Choosing N-representability conditions beyond P, Q and G: 8 electrons in 8 orbitals of the molecule N=C1SC1=C=O

The molecule C₃HNOS (SMILES N=C1SC1=C=O, with its heavy atoms numbered from the left). Bond lengths in Å: N–C2 1.23; C4–C5 1.28; C5–O 1.16; C2–C4 1.40. We keep 8 electrons in 8 localized RHF/6-31G orbitals, and freeze the other 42. Filled in the mean field: 1 = σ(C5–O), 2 = σ(C2–C4), 3 = π(N–C2), 4 = π(C4–C5). Empty: 5 = π*(N–C2), 6 = π*(C4–C5–O), 7 = σ*(C2–C4), 8 = σ*(C5–O).

H = Σ h_pq E_pq + ½ Σ (pq|rs)(E_pq E_rs − δ_qr E_ps), where E_pq = a_p†a_q + b_p†b_q, and a and b annihilate up and down electrons. Our bounds are for this finite model, defined by these rounded integrals, with h_pq = h_qp, (pq|rs) = (qp|rs) = (rs|pq) and all others zero. Repulsion integrals under 12 were replaced by their mean field. All energies are in millihartree.
h11 = −3725, h22 = −3587, h33 = −2460, h44 = −2926, h55 = −2244, h66 = −2541, h77 = −2459, h88 = −2006, h12 = 12, h18 = −56, h27 = 67, h34 = −91, h35 = 279, h36 = −58, h45 = −30, h46 = −75, h56 = −43, h78 = −14
(11|11) = 912, (11|22) = 216, (11|33) = 143, (11|44) = 336, (11|55) = 154, (11|66) = 488, (11|77) = 211, (11|88) = 785, (22|22) = 714, (22|33) = 358, (22|44) = 426, (22|55) = 421, (22|66) = 351, (22|77) = 666, (22|88) = 225, (33|33) = 510, (33|44) = 227, (33|55) = 499, (33|66) = 194, (33|77) = 380, (33|88) = 146, (44|44) = 479, (44|55) = 263, (44|66) = 442, (44|77) = 419, (44|88) = 345, (55|55) = 525, (55|66) = 220, (55|77) = 446, (55|88) = 157, (66|66) = 494, (66|77) = 347, (66|88) = 485, (77|77) = 672, (77|88) = 221, (88|88) = 730
(16|16) = 24, (18|18) = 176, (23|23) = 14, (24|24) = 31, (25|25) = 21, (26|26) = 18, (27|27) = 153, (35|35) = 150, (37|37) = 12, (45|45) = 21, (46|46) = 116, (47|47) = 18, (48|48) = 12, (57|57) = 27, (67|67) = 15, (68|68) = 40
(11|18) = −97, (11|27) = −31, (11|34) = −20, (11|35) = −17, (11|36) = 33, (11|45) = 25, (11|46) = −123, (22|18) = 26, (22|34) = 34, (22|35) = −105, (22|46) = 110, (22|56) = 30, (33|27) = 74, (33|34) = 14, (33|35) = 45, (33|36) = −32, (33|45) = −45, (33|46) = 36, (44|18) = 51, (44|27) = −80, (44|35) = −48, (44|36) = 19, (44|45) = 46, (44|46) = 38, (44|56) = 32, (55|18) = 13, (55|27) = 86, (55|34) = 22, (55|36) = −28, (55|45) = −45, (55|46) = 50, (66|18) = 36, (66|27) = −70, (66|34) = −13, (66|35) = −34, (66|36) = 28, (66|45) = 41, (66|46) = −40, (66|56) = 20, (77|18) = 25, (77|27) = 12, (77|34) = 31, (77|35) = −104, (77|46) = 109, (77|56) = 33, (88|18) = −72, (88|27) = −35, (88|34) = −20, (88|35) = −18, (88|36) = 32, (88|45) = 27, (88|46) = −117
(14|16) = −13, (14|68) = −17, (16|48) = −13, (16|68) = 18, (18|46) = −22, (23|24) = 13, (23|25) = −16, (23|37) = 12, (23|57) = −18, (24|26) = 22, (24|47) = −18, (24|57) = −17, (24|67) = −18, (25|37) = −15, (25|57) = 21, (26|47) = −15, (26|67) = −15, (27|34) = 14, (27|35) = −33, (27|45) = −40, (27|46) = −32, (27|56) = −14, (34|35) = −23, (34|46) = 14, (35|36) = −12, (35|46) = −13, (35|56) = −18, (37|57) = −16, (46|56) = 18, (47|67) = 15, (48|68) = −20

How cheaply can we bound the energy E of the lowest singlet to within 0.7? The variational 2-RDM (two-electron reduced density matrix) lower bound, or bootstrap, is a semidefinite program. Its unknowns are the one- and two-body moments (expectation values), and it minimizes ⟨H⟩ under conditions that the true state meets. The moments that it finds, the minimizer, need not be those of any state. They can be taken real, and averaged over spin rotations and the changes of orbitals' signs that leave H unchanged. We start with the sum rules ⟨N⟩ = 8, ⟨E_pq N⟩ = 8⟨E_pq⟩ and ⟨S²⟩ = 0, and with ⟨O†O⟩ ≥ 0 for every O that removes two electrons (the P condition), adds two (Q) or moves one (G). At each step we try further conditions, going on to larger ones, up to a limit, if none gains much. We shortlist them by their results, and from that list keep the cheapest that meets the target, or else the cheapest that gains at least three quarters as much as the best.

For orbital 1, say, α1 = a1†a1, β1 = b1†b1, α1′ = 1 − α1, n1 = E11, m1 = 2 − n1, S1 is its spin, and z1, s1 and d1 project on zero, single and double occupation. A configuration lists the number of electrons in each orbital. The upper bound comes from a trial state, here the lowest singlet eigenvector, at −16117.64. Its main configurations, with their weights rounded down, are 22220000 93.7%, 22022000 3.0%, 22200200 1.5%, 20220020 0.39%, 02220002 0.26%, 21211010 0.14%. Numbers are computed in floating point unless they are called proved. Proved bounds are rounded outwards. Unproved energies and gains can be off by 1 in their last digit, as we round them so that they add up. Working uses the printed numbers, an expectation value given without working uses the unrounded moments, and a 0 may be a small number rounded.

Step 1. P, Q and G give −16125.18, which leaves a gap of 7.54. We show a few of the moments, rounded, in units of 10⁻⁴. We mostly pick ones that differ a lot from the trial state's, or that a test below depends on.
moment | meaning | trial state | minimizer
m1m4 | holes in σ(C5–O) times holes in π(C4–C5) | 6 | 73
m1n8 | holes in σ(C5–O) times electrons in σ*(C5–O) | 115 | 135
m3n6 | holes in π(N–C2) times electrons in π*(C4–C5–O) | 66 | 261
n5n6 | electrons in π*(N–C2) times electrons in π*(C4–C5–O) | 46 | 264
n6n7 | electrons in π*(C4–C5–O) times electrons in σ*(C2–C4) | 15 | 172
E64² | a pair from π(C4–C5) to π*(C4–C5–O) | −2493 | −2645
E72E54 | electrons from σ(C2–C4) to σ*(C2–C4) and from π(C4–C5) to π*(N–C2) | 748 | 1218
Against the trial state, the minimizer changes the terms of H that move no electrons by +9.2. Among the others, it saves most on moving two electrons from σ(C2–C4) and π(C4–C5) to π*(N–C2) and σ*(C2–C4) (−3.8), then a pair from π(C4–C5) to π*(C4–C5–O) (−1.8), then a pair from σ(C2–C4) to σ*(C2–C4) (−1.6).
With K = n5 + n6 + n7 + n8 electrons excited, ⟨K(K − 1)⟩/⟨K⟩ would be 1 for double excitations alone. It is 1.06 in the trial state and 1.95 in the minimizer, whose excitations come in larger bunches.

Erdahl's T1 condition is ⟨O†O + OO†⟩ ≥ 0 for any sum O of products of three annihilators. The three-body terms cancel. T2 is like T1, but for products of a creator followed by two annihilators. The negative eigenvalues of the whole T1 matrix, over spin orbitals, add up to −1907 in those units, with most weight on products of the orbitals 246 (7%), 346 (7%), 168 (6%) and 357 (6%). Those of T2 add up to −8424, led by 5†46 (3%), 3†15 (2%), 5†35 (2%) and 7†46 (2%).

To find the numbered tests, we scan thousands of simple inequalities at the minimizer, and pick a few that it breaks, favouring short ones with a large estimated gain.

(1) X = β4′ + α8 − α1′ takes integer values, so X(X − 1) ≥ 0.
⟨½X(X − 1)⟩ = ⟨α1′ − α1′β4′ − α1′α8 + β4′α8⟩ = 35 − 19 − 34 + 5 = −13, which is impossible. The trial state gives 0.7.

T2′ extends T2 by letting each of its two squares add its own single annihilators, on any of the same orbitals, to O. Braces limit O to some orbitals. Three sets in braces give the orbitals for each of O's three factors. Doublet or quartet limits O to that spin. We can ask that a few orbitals have a positive reduced density matrix, with only the electron numbers and spins that the other orbitals can complete. Its higher moments are new unknowns, shared with any other condition on those orbitals. Three-positivity is ⟨O†O⟩ ≥ 0 for every O with terms of degree one and three, with the three-body moments as new unknowns. The stability condition is ⟨[O†, [H, O]]⟩ ≥ 0 for every combination O of the E_pq, which keeps N and S and so can't lower the energy.
A condition's cost is its number of Lagrange multipliers: one for an equation or inequality, and r(r + 1)/2 for each spin block with r rows, which makes 6304 for P, Q and G. Its least eigenvalue is that of its matrix at the current minimizer, in the moments' units, with a row for each distinct product of operators. Its gain is the rise in the bound when we add it and solve again. A density matrix has a row for each allowed state. Higher moments are chosen to make the least eigenvalue as large as possible, even where kept conditions share them.
To search for good orbitals for a type of condition, we estimate the gains of many choices, solve with up to three of the most promising, and list the best. Other candidates may just take the orbitals of a numbered test. In all we solve with 13 conditions, and list 8.
condition | cost | least eigenvalue | gain
(1) alone | 1 | – | 0.38
T1 on {2,7}{5,7}{2,3,4,5} | 281 | −25 | 1.48
quartet T2 on {2,3,5,7} | 300 | −24 | 1.36
density matrices of all pairs | 420 | −3.1 | 0.06
T2′ on {1,4,8} | 606 | −16 | 0.64
T2 on {2,3,4,5,6}†{2,7}{2,4,7} | 940 | −32 | 2.31
three-positivity on {1,6,8} | 1094 | −10 | 0.98
stability condition | 2080 | – | 0.00
Nothing comes from the stability condition, since P, Q and G are the same in any orbitals, so that no rotation of the minimizer can lower its energy. We keep T2 on {2,3,4,5,6}†{2,7}{2,4,7}, and the gap falls to 5.23.

Step 2.
moment | meaning | trial state | minimizer
m1m4 | holes in σ(C5–O) times holes in π(C4–C5) | 6 | 68
m1n6 | holes in σ(C5–O) times electrons in π*(C4–C5–O) | 8 | 89
m4n5 | holes in π(C4–C5) times electrons in π*(N–C2) | 58 | 229
n5n6 | electrons in π*(N–C2) times electrons in π*(C4–C5–O) | 46 | 264
E72E54 | electrons from σ(C2–C4) to σ*(C2–C4) and from π(C4–C5) to π*(N–C2) | 748 | 1048
⟨K(K − 1)⟩/⟨K⟩ is 1.82, against 1.06 in the trial state.

The negative eigenvalues of T1 add up to −1195, led by 168 (11%), 246 (7%), 345 (7%) and 357 (6%). Those of T2 add up to −5271, led by 5†46 (3%), 3†15 (3%), 5†35 (3%) and 6†35 (3%).

(2) This tests the amplitude for moving a pair from σ(C5–O) to π(C4–C5) with the T2 operators u = b4†a1a8 and v = b1†a4a8, writing (u,v) for ⟨u†v + vu†⟩.
(u,u) = ⟨α1β4′α8 + α1′β4α8′⟩ = ⟨α1′ − α1′β4′ − α1′α8 + β4′α8⟩ = 35 − 18 − 34 + 3 = −14, which is already impossible
(v,v) = ⟨β1′α4α8 + β1α4′α8′⟩ = ⟨α4′ − β1′α4′ + β1′α8 − α4′α8⟩ = 205 − 18 + 34 − 4 = 217
(u,v) = ⟨−a4†b4†b1a1⟩ = −24
For O = 8u + v, (O,O) = 64(−14) + 217 + 16(−24) = −1063, which is impossible. The trial state gives 76.

(3) X = β6 + β8 − α1′ takes integer values, so X(X − 1) ≥ 0.
⟨½X(X − 1)⟩ = ⟨α1′ − α1′β6 − α1′β8 + β6β8⟩ = 35 − 23 − 34 + 7 = −15, which is impossible. The trial state gives 0.1.

We solve with 14 conditions, and list 10.
condition | cost | least eigenvalue | gain
(2) alone | 1 | – | 0.44
(3) alone | 1 | – | 0.34
(2) with any coefficients | 3 | −16 | 0.46
density matrix of {1,6,8} | 105 | −0.96 | 0.96
T1 on {2,7}{5,7}{2,3,4,5} | 281 | −9.0 | 0.15
quartet T2 on {1,4,6,8} | 300 | −17 | 1.06
T2 on {1,4,8} | 423 | −17 | 0.54
T2 on {3,5,6}†{3,4,5}{3,5,6} | 1074 | −31 | 0.52
T1 on {2,4,7}{3,5,6,7}{3,5,6,7} | 1110 | −19 | 0.90
stability condition | 2080 | – | 0.00
The last addition has cut the gain of T1 on {2,7}{5,7}{2,3,4,5} from 1.48 to 0.15. We keep the density matrix of {1,6,8}, and the gap falls to 4.27.

Step 3. The unit is now 10⁻⁵.
moment | meaning | trial state | minimizer
z1 | σ(C5–O) empty | 285 | 318
m3m4 | holes in π(N–C2) times holes in π(C4–C5) | 341 | 2435
n5n6 | electrons in π*(N–C2) times electrons in π*(C4–C5–O) | 458 | 2584
E41E86 | electrons from σ(C5–O) to π(C4–C5) and from π*(C4–C5–O) to σ*(C5–O) | 671 | 1025
E72E54 | electrons from σ(C2–C4) to σ*(C2–C4) and from π(C4–C5) to π*(N–C2) | 7484 | 10374
⟨K(K − 1)⟩/⟨K⟩ is 1.73, against 1.06 in the trial state.

The negative eigenvalues of T1 add up to −10002, led by 357 (9%), 246 (8%), 346 (5%) and 168 (5%). Those of T2 add up to −46931, led by 5†46 (3%), 5†35 (3%), 4†35 (3%) and 3†35 (3%).

(4) This tests the amplitude for moving two electrons from σ(C5–O) and π*(C4–C5–O) to π(C4–C5) and σ*(C5–O) with the T2 operators u = b1†a1a8 and v = b4†a1a6.
(u,u) = ⟨α1β1′α8 + α1′β1α8′⟩ = ⟨α1′ − α1′β1′ − α1′α8 + β1′α8⟩ = 327 − 318 − 312 + 312 = 9
(v,v) = ⟨α1β4′α6 + α1′β4α6′⟩ = ⟨α1′ − α1′β4′ − α1′α6 + β4′α6⟩ = 327 − 63 − 58 + 1817 = 2023
(u,v) = ⟨−a8†b4†b1a6⟩ = −272
For O = 10u + v, (O,O) = 100(9) + 2023 + 20(−272) = −2517, which is impossible. The trial state gives 309.

(5) The spin of π(C4–C5) can couple to σ(C5–O) only while that holds one electron, and S1·S4 is −¾ in a singlet and ¼ in a triplet. So S1·S4 ≥ −¾ s1.
⟨¾ s1 + S1·S4⟩ = ¾(18) + (−31) = −17.5, which is impossible. The trial state gives 1.7.

We solve with 13 conditions, and list 8.
condition | cost | least eigenvalue | gain
(5) alone | 1 | – | 0.01
(4) with any coefficients | 3 | −27 | 0.17
quartet T2 on {1,4,6,8} | 300 | −37 | 0.24
T2 on {3,5,6} | 423 | −186 | 0.11
T2′ on {4,5,6} | 606 | −230 | 0.17
T2 on {3,4,5}†{3,4,5}{3,5,6} | 1074 | −307 | 0.47
three-positivity on {4,5,6} | 1094 | −186 | 0.27
T1 on {5,6,7}{2,3,4,5}{2,3,4,5} | 1110 | −243 | 1.33
We keep T1 on {5,6,7}{2,3,4,5}{2,3,4,5}, and the gap falls to 2.94.

Step 4. The unit is now 10⁻⁴.
moment | meaning | trial state | minimizer
m1n8 | holes in σ(C5–O) times electrons in σ*(C5–O) | 115 | 124
m3m4 | holes in π(N–C2) times holes in π(C4–C5) | 34 | 181
n5n6 | electrons in π*(N–C2) times electrons in π*(C4–C5–O) | 46 | 195
n7n8 | electrons in σ*(C2–C4) times electrons in σ*(C5–O) | 1 | 42
E72E54 | electrons from σ(C2–C4) to σ*(C2–C4) and from π(C4–C5) to π*(N–C2) | 748 | 956
Against the trial state, the minimizer changes the terms of H that move no electrons by +4.74. Among the others, it saves most on moving two electrons from σ(C2–C4) and π(C4–C5) to π*(N–C2) and σ*(C2–C4) (−1.66), then a pair from π(C4–C5) to π*(C4–C5–O) (−0.94), then two electrons from σ(C2–C4) and π(C4–C5) to π*(C4–C5–O) and σ*(C2–C4) (−0.65).
⟨K(K − 1)⟩/⟨K⟩ is 1.62, against 1.06 in the trial state.

The negative eigenvalues of T1 add up to −755, led by 128 (8%), 357 (8%), 467 (7%) and 138 (6%). Those of T2 add up to −3457, led by 5†46 (2%), 7†18 (2%), 4†35 (2%) and 6†46 (2%).

(6) X = α1′ + β1′ + α7 − α8 − β8 takes integer values, so X(X − 1) ≥ 0.
⟨½X(X − 1)⟩ = ⟨α8 + β8 + α1′β1′ + α1′α7 + β1′α7 − α1′α8 − β1′α8 − α1′β8 − β1′β8 − α7α8 − α7β8 + α8β8⟩ = 33 + 33 + 32 + 1 + 0 − 31 − 31 − 31 − 31 − 11 − 10 + 31 = −15, which is impossible. The trial state gives 0.9.

(7) This tests the spins and occupations of σ(C5–O), σ*(C2–C4) and σ*(C5–O) with the T2 operators u = a7†a1a8 and v = b7†b1a8.
(u,u) = ⟨α1α7′α8 + α1′α7α8′⟩ = ⟨α8 + α1′α7 − α1′α8 − α7α8⟩ = 33 + 1 − 31 − 11 = −8, which is already impossible
(v,v) = ⟨β1β7′α8 + β1′β7α8′⟩ = ⟨α8 + β1′β7 − β1′α8 − β7α8⟩ = 33 + 1 − 31 − 10 = −7, which is already impossible
(u,v) = ⟨a1†b7†b1a7⟩ = 1
For O = u − v, (O,O) = −8 + (−7) − 2(1) = −17, which is impossible. The trial state gives 2.1.

We solve with 24 conditions, and list 12. From a long list like this one we also drop some at random, but never the best of all.
condition | cost | least eigenvalue | gain
(7) with any coefficients | 3 | −8.7 | 0.10
T2 on {7}†{1}{8} | 4 | −11 | 0.10
T2′ on {1,2} | 81 | −3.5 | 0.00
density matrix of {1,7,8} | 105 | −0.72 | 0.12
(6) for every choice of orbitals | 168 | – | 0.09
T1 on {1,8}{1,4,8}{1,2,6,8} | 281 | −10 | 0.37
quartet T2 on {1,4,6,8} | 300 | −3.8 | 0.21
density matrix of {3,4,5,6} | 945 | −0.81 | 0.78
T2 on {3,4,5}†{3,4,5}{3,5,6} | 1074 | −9.6 | 0.09
quartet T2 on {1,4,5,6,8} | 1275 | −7.5 | 0.36
quartet T2 on {2,4,5,7}†{2,4,5,6,7}{3,4,5,6,7} | 1830 | −10 | 0.32
T1 on {2,3,4,5,6,7} | 2695 | −16 | 1.25
We keep T1 on {2,3,4,5,6,7}, and the gap falls to 1.69.

Step 5. The unit is now 10⁻⁵.
moment | meaning | trial state | minimizer
d8 | σ*(C5–O) doubly occupied | 281 | 307
m3m4 | holes in π(N–C2) times holes in π(C4–C5) | 341 | 1571
n5n8 | electrons in π*(N–C2) times electrons in σ*(C5–O) | 43 | 1018
S3·S8 | spin correlation of π(N–C2) and σ*(C5–O) | 0 | −38
E72E54 | electrons from σ(C2–C4) to σ*(C2–C4) and from π(C4–C5) to π*(N–C2) | 7484 | 8532
⟨K(K − 1)⟩/⟨K⟩ is 1.51, against 1.06 in the trial state.

The negative eigenvalues of T1 add up to −4085, led by 138 (8%), 148 (8%), 155 (8%) and 168 (7%). Those of T2 add up to −21413, led by 5†38 (4%), 3†15 (3%), 5†35 (3%) and 8†68 (2%).

(8) The spin of σ*(C5–O) can't pair fully with π(N–C2), π*(N–C2) and π*(C4–C5–O) at once. They have spin j ≤ 3/2, and its product with a spin ½ is at least −(j + 1)/2. So S8·(S3 + S5 + S6) ≥ −(5/4) s8.
⟨(5/4) s8 + S3·S8 + S5·S8 + S6·S8⟩ = (5/4)(36) + (−38) + (−21) + (−26) = −40, which is impossible. The trial state gives 20.2.

(9) This tests the amplitude for moving two electrons from σ(C5–O) and π*(C4–C5–O) to π(C4–C5) and σ*(C5–O) with the T2 operators u = b8†a1a8 and v = b6†a4a8.
(u,u) = ⟨α1α8β8′ + α1′α8′β8⟩ = ⟨α8 − α1′α8 + α1′β8 − α8β8⟩ = 326 − 309 + 308 − 307 = 18
(v,v) = ⟨α4β6′α8 + α4′β6α8′⟩ = ⟨α8 + α4′β6 − α4′α8 − β6α8⟩ = 326 + 1741 − 83 − 58 = 1926
(u,v) = ⟨−a4†b8†b6a1⟩ = −259
For O = 9u + v, (O,O) = 81(18) + 1926 + 18(−259) = −1278, which is impossible. The trial state gives 324.

We solve with 21 conditions, and list 12.
condition | cost | least eigenvalue | gain
density matrices of all pairs | 420 | −14 | 0.07
density matrix of {1,4,6,8} | 945 | −1.3 | 0.31
density matrix of {3,5,6,8} | 945 | −6.7 | 0.11
three-positivity on {1,2,7} | 1094 | −23 | 0.02
T2′ on {1,4,5,6,8}†{8}{1,4,5,6} | 1485 | −77 | 0.23
stability condition | 2080 | – | 0.00
T2 on {1,4,6,8} | 2380 | −67 | 0.25
T2′ on {1,4,6,8} | 2928 | −73 | 0.27
T2′ on {1,4,5,6,8}†{4,6}{1,4,5,6,8} | 4725 | −80 | 0.33
three-positivity on {1,4,6,8} | 5732 | −85 | 0.31
T1 on {1,3,4,5,6,7,8} | 6958 | −163 | 0.52
all of T1 | 15792 | −173 | 0.70
We keep all of T1, and the gap falls to 0.99.

Step 6. The unit is now 10⁻⁴.
moment | meaning | trial state | minimizer
m3m4 | holes in π(N–C2) times holes in π(C4–C5) | 34 | 153
m3n6 | holes in π(N–C2) times electrons in π*(C4–C5–O) | 66 | 184
n5n6 | electrons in π*(N–C2) times electrons in π*(C4–C5–O) | 46 | 167
E53² | a pair from π(N–C2) to π*(N–C2) | −3491 | −3522
E72E54 | electrons from σ(C2–C4) to σ*(C2–C4) and from π(C4–C5) to π*(N–C2) | 748 | 855
⟨K(K − 1)⟩/⟨K⟩ is 1.40, against 1.06 in the trial state.

The whole T1 matrix has hardly any negative part. The negative eigenvalues of T2 add up to −357, led by 5†35 (8%), 3†35 (5%), 5†46 (5%) and 6†46 (5%).

We solve with 9 conditions, and list 7.
condition | cost | least eigenvalue | gain
T2 on {2,3,4,5,7}†{3,5}{2,3,4,5,7} | 3870 | −8.7 | 0.08
three-positivity on {3,4,5,6} | 5732 | −21 | 0.17
T1 on {1,3,4,5,6,7,8} | 6958 | 0 | 0.00
quartet T2 on {1,2,3,4,5,6,7} | 10878 | −2.5 | 0.10
three-positivity on {2,3,4,5,7} | 21330 | −19 | 0.31
T2 on {2,3,4,5,6,7}†{2,4,5,6,7}{2,3,4,5,6,7} | 26250 | −16 | 0.46
T2′ on {2,3,4,5,6,7} | 30201 | −35 | 0.75
We keep three-positivity on {2,3,4,5,7}, and the gap falls to 0.68.

These six additions cost 41972, and meet the target. Leaving out each addition in turn would lose 0.00, 0.02, 0.00, 0.00, 0.58 and 0.31. So T1 on {2,3,4,5,6,7}, the costliest that the target can spare, could now be dropped, which would save 2695 and leave a gap of 0.68. For comparison, P, Q and G would leave 1.01 with all of T1 at a cost of 15792, or 0.09 with all of T2′ at a cost of 164856.

For the conditions that we kept, the Lagrange multipliers write H as a constant plus terms with nonnegative expectation values (a sum-of-squares certificate, too long to print). Rounding them and the trial state, checking in exact arithmetic and rounding the result outwards proves −16118.33 ≤ E ≤ −16117.64.
Evaluating the certificate in the trial state shows where the remaining gap is, rounded so as to add up: 0.04 in P, 0.03 in Q, 0.24 in G, 0.23 in all of T1 and 0.14 in three-positivity on {2,3,4,5,7}. The other conditions have under 0.01 each.